XY chain of seven spins with a uniform cavity mode

With Pauli matrices X, Y, Z, and no cut-off on the quanta, whose energy is the unit,
H = h + a†a + gV(a + a†), g = 0.3,
h = −0.5(X₁X₂ + Y₁Y₂ + X₂X₃ + Y₂Y₃ + X₃X₄ + Y₃Y₄ + X₄X₅ + Y₄Y₅ + X₅X₆ + Y₅Y₆ + X₆X₇ + Y₆Y₇),
V = X₁ + X₂ + X₃ + X₄ + X₅ + X₆ + X₇.
Enclose the lowest energy E.

Bounds are rounded outwards (lower ones down, upper ones up). Gaps come from the printed numbers.

h has the lowest level −4.027. With |A|² = A†A, dropping |a + gV|² leaves h − 0.09V² ≥ −7.703, where
V² = 7 + 2(X₁X₂ + X₁X₃ + X₁X₄ + X₁X₅ + X₁X₆ + X₁X₇ + X₂X₃ + X₂X₄ + X₂X₅ + X₂X₆ + X₂X₇ + X₃X₄ + X₃X₅ + X₃X₆ + X₃X₇ + X₄X₅ + X₄X₆ + X₄X₇ + X₅X₆ + X₅X₇ + X₆X₇).
The bound ignores the commutators
C = [h, V] = i(Y₁Z₂ + Z₁Y₂ + Y₂Z₃ + Z₂Y₃ + Y₃Z₄ + Z₃Y₄ + Y₄Z₅ + Z₄Y₅ + Y₅Z₆ + Z₅Y₆ + Y₆Z₇ + Z₆Y₇),
D = [V, C] = 4(Y₁Y₂ − Z₁Z₂ + Y₂Y₃ − Z₂Z₃ + Y₃Y₄ − Z₃Z₄ + Y₄Y₅ − Z₄Z₅ + Y₅Y₆ − Z₅Z₆ + Y₆Y₇ − Z₆Z₇),
C†C = 12 + 2(X₁X₂ + Y₁Y₃ + Z₁Z₃ + X₂X₃ + Y₂Y₄ + Z₂Z₄ + X₃X₄ + Y₃Y₅ + Z₃Z₅ + X₄X₅ + Y₄Y₆ + Z₄Z₆ + X₅X₆ + Y₅Y₇ + Z₅Z₇ + X₆X₇) + 2(Y₁Z₂Y₃Z₄ + Y₁Z₂Z₃Y₄ + Z₁Y₂Y₃Z₄ + Z₁Y₂Z₃Y₄ + Y₁Z₂Y₄Z₅ + Y₁Z₂Z₄Y₅ + Z₁Y₂Y₄Z₅ + Z₁Y₂Z₄Y₅ + Y₁Z₂Y₅Z₆ + Y₁Z₂Z₅Y₆ + Z₁Y₂Y₅Z₆ + Z₁Y₂Z₅Y₆ + Y₁Z₂Y₆Z₇ + Y₁Z₂Z₆Y₇ + Z₁Y₂Y₆Z₇ + Z₁Y₂Z₆Y₇ + Y₂Z₃Y₄Z₅ + Y₂Z₃Z₄Y₅ + Z₂Y₃Y₄Z₅ + Z₂Y₃Z₄Y₅ + Y₂Z₃Y₅Z₆ + Y₂Z₃Z₅Y₆ + Z₂Y₃Y₅Z₆ + Z₂Y₃Z₅Y₆ + Y₂Z₃Y₆Z₇ + Y₂Z₃Z₆Y₇ + Z₂Y₃Y₆Z₇ + Z₂Y₃Z₆Y₇ + Y₃Z₄Y₅Z₆ + Y₃Z₄Z₅Y₆ + Z₃Y₄Y₅Z₆ + Z₃Y₄Z₅Y₆ + Y₃Z₄Y₆Z₇ + Y₃Z₄Z₆Y₇ + Z₃Y₄Y₆Z₇ + Z₃Y₄Z₆Y₇ + Y₄Z₅Y₆Z₇ + Y₄Z₅Z₆Y₇ + Z₄Y₅Y₆Z₇ + Z₄Y₅Z₆Y₇).

Eigenstates have ⟨[H, Va]⟩ = ⟨(C − V)a − gV²⟩ = 0. Adding cg times this and its adjoint turns the square into |a + g(1 − c)V − gcC|², and leaves h − g²[(1 + c²)V² − c(1 − c)D + c²C†C]. Its lowest level, a lower bound on E for any c, is at least −7.689 at c = 0.02, −7.685 at 0.03, −7.680 at 0.05, −7.696 at 0.1 and −7.749 at 0.15 (near the best of eleven values tried, 40 ms in all). For c = 0.05 the operator is
h − 0.090225V² + 0.004275D − 0.000225C†C.

The adiabatic bound works with the coordinate q = (a + a†)/2 instead. The zero-point energy of an oscillator of frequency κ gives a†a ≥ (1 − κ²)q² − (1 − κ)/2, and what is left can be minimized at each q. The lowest level of h + 0.6qV is concave in q, so it lies above its chords, and its slope is at most 4.2 in size. At q = 0, ±0.4, …, ±2.8 it is at least −4.028, −5.272, −6.786, −8.374, −9.995, −11.634, −13.283, −14.94. With κ = 0.05 the worst piece is −3.389 − 4.1225q + 0.9975q² − 0.475, at q ≈ 2.066, so E ≥ −8.124. A finer and wider grid gives −8.123 at κ = 0.05, and a coherent state at q = 2.1 gives E ≤ −7.634.

Ritz gives −5.211 with 1 quantum, −6.029 with 2, −6.952 with 4, −7.564 with 8 and −7.644019 with 16. From below, E ≥ x if every 128×128 pivot Fₙ = h + n − x − (n + 1)g²VFₙ₊₁⁻¹V is positive, where a completed square shows Fₙ ≥ n/2 for large n. With that and Ritz at 37 quanta, E is in [−7.6440458, −7.6440457] (0.5 s). Relative to the shift from h's level (≈ 3.62) the gaps are 1.6% (square), 0.99% (commutator) and 13% (adiabatic).

uncertified means | h | V² | D | C†C
lowest level at c = 0 | −3.50 | 46.67 | 9.31 | 23.04
at c = 0.05 | −3.47 | 46.99 | 8.66 | 23.22
Ritz state, with ⟨a†a⟩ ≈ 4.2 | −3.41 | 47.48 | 7.44 | 23.92

As g varies, with the lower bounds on the left:
g | square | commutator (c) | adiabatic (κ) | E | coherent state
0.075 | −4.178 | −4.166 (0.15) | −4.393 (0.6) | [−4.147, −4.146] | −4.117
0.15 | −4.744 | −4.718 (0.1) | −5.077 (0.25) | [−4.672, −4.671] | −4.643
0.225 | −5.908 | −5.883 (0.1) | −6.296 (0.1) | [−5.838, −5.837] | −5.822
0.3 | −7.703 | −7.680 (0.05) | −8.123 (0.05) | [−7.645, −7.644] | −7.634
0.45 | −13.078 | −13.063 (0.03) | −13.538 (0.05) | [−13.041, −13.040] | −13.038
0.6 | −20.734 | −20.725 (0.02) | −21.209 (0) | [−20.710, −20.709] | −20.705